Density-matrix bounds for H₂NBr along its umbrella motion at N, (6e, 6o)

The model geometry is Cs, with these bond lengths in Å: N–Br 1.89; each N–H 1.02. Angles: H1–N–H2 105°, H1–N–Br 104°. The three bonds of N make equal angles θ with a plane through it, and are tilted rigidly, at fixed azimuths, to θ = 0°, 10°, 15°, 20°, 25°, 30° and 40°. At each point H is the Coulomb Hamiltonian of 6 electrons in the 6 natural orbitals of a ¹A′ CASSCF/cc-pVDZ solution, with 19 inner orbitals (14 a′, 5 a″) kept full. This finite model is defined by its integrals in double precision, and its lower bounds say nothing about the continuum.

Orbitals at 25° (Cs labels; main atomic weights):
1 (a′): σ(N–H); N 2p 56%, H 1s 33%
2 (a″): σ(N–H); N 2p 60%, H 1s 38%
3 (a′): σ(N–Br); Br 4p 49%, N 2p 48%
4 (a′): σ*(N–Br); Br 4p 45%, N 2p 40%
5 (a′): σ*(N–H); H 1s 53%, N 2p 20%, non-valence 12%
6 (a″): σ*(N–H); H 1s 57%, N 2p 33%

E(θ) is H's lowest singlet eigenvalue, in millihartree (mEh) from −2627.959 hartree. The correlation energy will mean its depth below the restricted Hartree–Fock solution of H that is reached from Φ, the closed-shell determinant of these orbitals with most weight in that state. How do the lower bounds hold up along this path, and do MP2 or coupled cluster fall below them?

Energy bounds are rounded outwards (lower ones down, upper ones up), and MP2, CCSD and CCSD(T) energies towards E. The bounds' gaps, and the percentages that follow, come from the printed numbers.

⟨H⟩ is linear in the one- and two-electron density matrices (the moments), so its minimum under conditions that every state obeys is a lower bound, here certified in interval arithmetic. The minimizing moments are called the optimum. With annihilators a, occupations n = a†a and their total N, ⟨B†B⟩ ≥ 0 for any linear combination B of monomials aa (D), a†a† (Q) or a†a (G). For aaa (T1) or a†aa (T2), the three-electron terms cancel in ⟨B†B + BB†⟩ ≥ 0. The moments are spin-invariant, and obey the sum rules ⟨X(N − 6)⟩ = ⟨XS_z⟩ = 0 for X = 1 or a†a.

Full CI gives the trial state Ψ (¹A′), which is numerically exact, so the gaps below are the lower bounds' own slack.
θ | natural occupations | weight of Φ | correlation energy | E ≤
0° | 1.98 1.98 1.96 0.04 0.02 0.02 | 0.96 | 75.4 | −56.175
10° | 1.98 1.98 1.96 0.04 0.02 0.02 | 0.96 | 79.6 | −67.210
15° | 1.98 1.98 1.96 0.04 0.02 0.02 | 0.96 | 80.9 | −74.948
20° | 1.98 1.98 1.96 0.04 0.02 0.02 | 0.96 | 81.8 | −81.029
25° | 1.98 1.98 1.96 0.05 0.02 0.02 | 0.96 | 82.7 | −83.311
30° | 1.98 1.98 1.95 0.05 0.02 0.02 | 0.95 | 83.7 | −79.863
40° | 1.98 1.97 1.95 0.05 0.03 0.02 | 0.95 | 86.9 | −48.558

Lower bounds, with each gap as a share of the correlation energy:
θ | DQ | DQG | DQG+T1 | DQG+T1+T2
0° | −379 (428%) | −59.83 (4.8%) | −57.456 (1.7%) | −56.356 (0.24%)
10° | −373 (384%) | −72.01 (6.0%) | −68.502 (1.6%) | −67.419 (0.26%)
15° | −381 (378%) | −79.53 (5.7%) | −76.238 (1.6%) | −75.160 (0.26%)
20° | −390 (378%) | −85.38 (5.3%) | −82.318 (1.6%) | −81.244 (0.26%)
25° | −397 (379%) | −87.49 (5.1%) | −84.606 (1.6%) | −83.532 (0.27%)
30° | −401 (384%) | −83.95 (4.9%) | −81.178 (1.6%) | −80.093 (0.27%)
40° | −401 (406%) | −52.66 (4.7%) | −49.981 (1.6%) | −48.823 (0.30%)
mean seconds | 0.05 | 0.1 | 0.2 | 0.8

Next is the DQG optimum, uncertified. An eigenvalue is the least value of a condition's mean square over B with coefficients of norm 1 (– if above −10⁻⁵).
θ | DQG gap | largest difference from Ψ's occupations | T1 eigenvalue | T2 eigenvalue | gap closed by T1
0° | 3.655 | 0.0032 | −0.0043 | −0.0064 | 65%
10° | 4.80 | 0.0035 | −0.0042 | −0.0064 | 73%
15° | 4.582 | 0.0034 | −0.0039 | −0.0059 | 72%
20° | 4.351 | 0.0033 | −0.0038 | −0.0055 | 70%
25° | 4.179 | 0.0033 | −0.0037 | −0.0052 | 69%
30° | 4.087 | 0.0035 | −0.0037 | −0.0053 | 68%
40° | 4.102 | 0.0039 | −0.0041 | −0.0058 | 65%

At 10°, where the DQG gap is largest in mEh, Ψ has the leading weights |222000⟩ 0.958, |220200⟩ 0.016, |112011⟩ 0.0064 (digits are occupations of that point's natural orbitals, in order). The DQG optimum violates T2, for example on orbitals 2 [σ(N–H)], 3 [σ(N–Br)], 4 [σ*(N–Br)] and 5 [σ*(N–H)]. Take B₁ = a†₄↓a₄↑a₂↓ and B₂ = a†₅↑a₄↑a₃↑ (braces are anticommutators).
rounded mean of | Ψ | DQG
{B₁†, B₁} = n₂↓n₄↑(1−n₄↓) + (1−n₂↓)(1−n₄↑)n₄↓ = n₄↓ + n₂↓n₄↑ − n₂↓n₄↓ − n₄↑n₄↓ | 0.0038 | 0.0016
{B₂†, B₂} = n₃↑n₄↑(1−n₅↑) + (1−n₃↑)(1−n₄↑)n₅↑ | 0.0014 | −0.0001
{B₁†, B₂} = −[n₄↑ + (1−n₄↑)]a†₂↓a†₅↑a₄↓a₃↑ = −a†₂↓a†₅↑a₄↓a₃↑ | −0.0005 | −0.0020
The last column's −0.0001 for B₂ is already impossible, and the cross term makes it worse. For B = B₁ + B₂, ⟨B†B + BB†⟩ = 0.0016 − 0.0001 − 2×0.0020 = −0.0025, against 0.0042 in Ψ. Alone, this 2×2 block gives E ≥ −71.91, closing 2.1% of the gap.

That optimum also violates T1, for example on orbitals 2 [σ(N–H)], 3 [σ(N–Br)], 4 [σ*(N–Br)] and 5 [σ*(N–H)]. Take B₁ = a₄↓a₃↑a₂↑ and B₂ = a₅↑a₂↓a₂↑.
rounded mean of | Ψ | DQG
{B₁†, B₁} = n₂↑n₃↑n₄↓ + (1−n₂↑)(1−n₃↑)(1−n₄↓) = 1 − n₂↑ − n₃↑ − n₄↓ + n₂↑n₃↑ + n₂↑n₄↓ + n₃↑n₄↓ | 0.0031 | 0.0012
{B₂†, B₂} = n₂↑n₂↓n₅↑ + (1−n₂↑)(1−n₂↓)(1−n₅↑) | 0.0017 | 0.0003
{B₁†, B₂} = [n₂↑ + (1−n₂↑)]a†₃↑a†₄↓a₅↑a₂↓ = a†₃↑a†₄↓a₅↑a₂↓ | 0.0005 | 0.0020
In the last column the cross term's size exceeds the Cauchy–Schwarz limit √(0.0012×0.0003) = 0.0006. For B = B₁ − B₂, ⟨B†B + BB†⟩ = 0.0012 + 0.0003 − 2×0.0020 = −0.0025, against 0.0038 in Ψ. Alone, this 2×2 block gives E ≥ −71.93, closing 1.7% of the gap.

At 25°, Ψ has the leading weights |222000⟩ 0.956, |220200⟩ 0.017, |112011⟩ 0.0074. The DQG optimum violates T2, for example on orbitals 1, 2 [σ(N–H)] and 5, 6 [σ*(N–H)]. Take B₁ = a†₅↓a₅↑a₂↑ and B₂ = a†₆↓a₅↑a₁↑.
rounded mean of | Ψ | DQG
{B₁†, B₁} = n₂↑n₅↑(1−n₅↓) + (1−n₂↑)(1−n₅↑)n₅↓ = n₅↓ + n₂↑n₅↑ − n₂↑n₅↓ − n₅↑n₅↓ | 0.0071 | 0.0059
{B₂†, B₂} = n₁↑n₅↑(1−n₆↓) + (1−n₁↑)(1−n₅↑)n₆↓ | 0.0017 | −0.0004
{B₁†, B₂} = −[n₅↑ + (1−n₅↑)]a†₂↑a†₆↓a₅↓a₁↑ = −a†₂↑a†₆↓a₅↓a₁↑ | −0.0025 | −0.0029
The last column's −0.0004 for B₂ is already impossible, and the cross term makes it worse. For B = B₁ + 2B₂, ⟨B†B + BB†⟩ = 0.0059 − 4×0.0004 − 4×0.0029 = −0.0073, against 0.0039 in Ψ. Alone, this 2×2 block gives E ≥ −87.42, closing 1.7% of the gap.

That optimum also violates T1, for example on orbitals 2 [σ(N–H)] and 5, 6 [σ*(N–H)]. Take B₁ = a₅↓a₅↑a₂↑ and B₂ = a₆↓a₆↑a₂↑.
rounded mean of | Ψ | DQG
{B₁†, B₁} = n₂↑n₅↑n₅↓ + (1−n₂↑)(1−n₅↑)(1−n₅↓) = 1 − n₂↑ − n₅↑ − n₅↓ + n₂↑n₅↑ + n₂↑n₅↓ + n₅↑n₅↓ | 0.0114 | 0.0120
{B₂†, B₂} = n₂↑n₆↑n₆↓ + (1−n₂↑)(1−n₆↑)(1−n₆↓) | 0.0014 | −0.0002
{B₁†, B₂} = [n₂↑ + (1−n₂↑)]a†₅↑a†₅↓a₆↓a₆↑ = a†₅↑a†₅↓a₆↓a₆↑ | 0.0034 | 0.0041
The last column's −0.0002 for B₂ is already impossible, and the cross term makes it worse. For B = B₁ − 2B₂, ⟨B†B + BB†⟩ = 0.0120 − 4×0.0002 − 4×0.0041 = −0.0052, against 0.0034 in Ψ. Alone, this 2×2 block gives E ≥ −87.43, closing 1.4% of the gap.

At 40°, Ψ has the leading weights |222000⟩ 0.952, |220200⟩ 0.019, |112011⟩ 0.0079. The DQG optimum violates T1, for example on orbitals 2 [σ(N–H)] and 5, 6 [σ*(N–H)]. Take B₁ = a₆↓a₆↑a₂↑ and B₂ = a₅↓a₅↑a₂↑.
rounded mean of | Ψ | DQG
{B₁†, B₁} = n₂↑n₆↑n₆↓ + (1−n₂↑)(1−n₆↑)(1−n₆↓) = 1 − n₂↑ − n₆↑ − n₆↓ + n₂↑n₆↑ + n₂↑n₆↓ + n₆↑n₆↓ | 0.0126 | 0.0137
{B₂†, B₂} = n₂↑n₅↑n₅↓ + (1−n₂↑)(1−n₅↑)(1−n₅↓) | 0.0013 | −0.0002
{B₁†, B₂} = [n₂↑ + (1−n₂↑)]a†₆↑a†₆↓a₅↓a₅↑ = a†₆↑a†₆↓a₅↓a₅↑ | 0.0035 | 0.0042
The last column's −0.0002 for B₂ is already impossible, and the cross term makes it worse. For B = B₁ − 3B₂, ⟨B†B + BB†⟩ = 0.0137 − 9×0.0002 − 6×0.0042 = −0.0133, against 0.0033 in Ψ. Alone, this 2×2 block gives E ≥ −52.58, closing 2.0% of the gap.

MP2, CCSD (iterated from the CISD amplitudes) and CCSD(T) are floating-point values for the same H, on the restricted Hartree–Fock solution that Φ relaxes to.
θ | HOMO–LUMO gap (hartree) | MP2 | CCSD | CCSD(T)
0° | 0.84 | −46.3 | −55.67 | −55.90
10° | 0.89 | −53.6 | −66.68 | −66.95
15° | 0.88 | −60.9 | −74.41 | −74.69
20° | 0.86 | −66.7 | −80.48 | −80.77
25° | 0.85 | −69.0 | −82.73 | −83.05
30° | 0.84 | −65.8 | −79.25 | −79.58
40° | 0.80 | −35.6 | −47.84 | −48.21
All the values shown lie above the upper bounds, and so above E.

One point's lower bound and another's upper bound enclose E(0°) − E(25°), which the trial energies put at 27.136.
conditions | at least | at most | width over that
DQG | −59.83 − (−83.311) = 23.481 | −56.175 − (−87.49) = 31.315 | 29%
DQG+T1 | −57.456 − (−83.311) = 25.855 | −56.175 − (−84.606) = 28.431 | 9.5%
DQG+T1+T2 | −56.356 − (−83.311) = 26.955 | −56.175 − (−83.532) = 27.357 | 1.5%
DQG+T1 proves that 25° is the lowest of these points in this orbital space, whereas DQG cannot rule out 20° or 30°.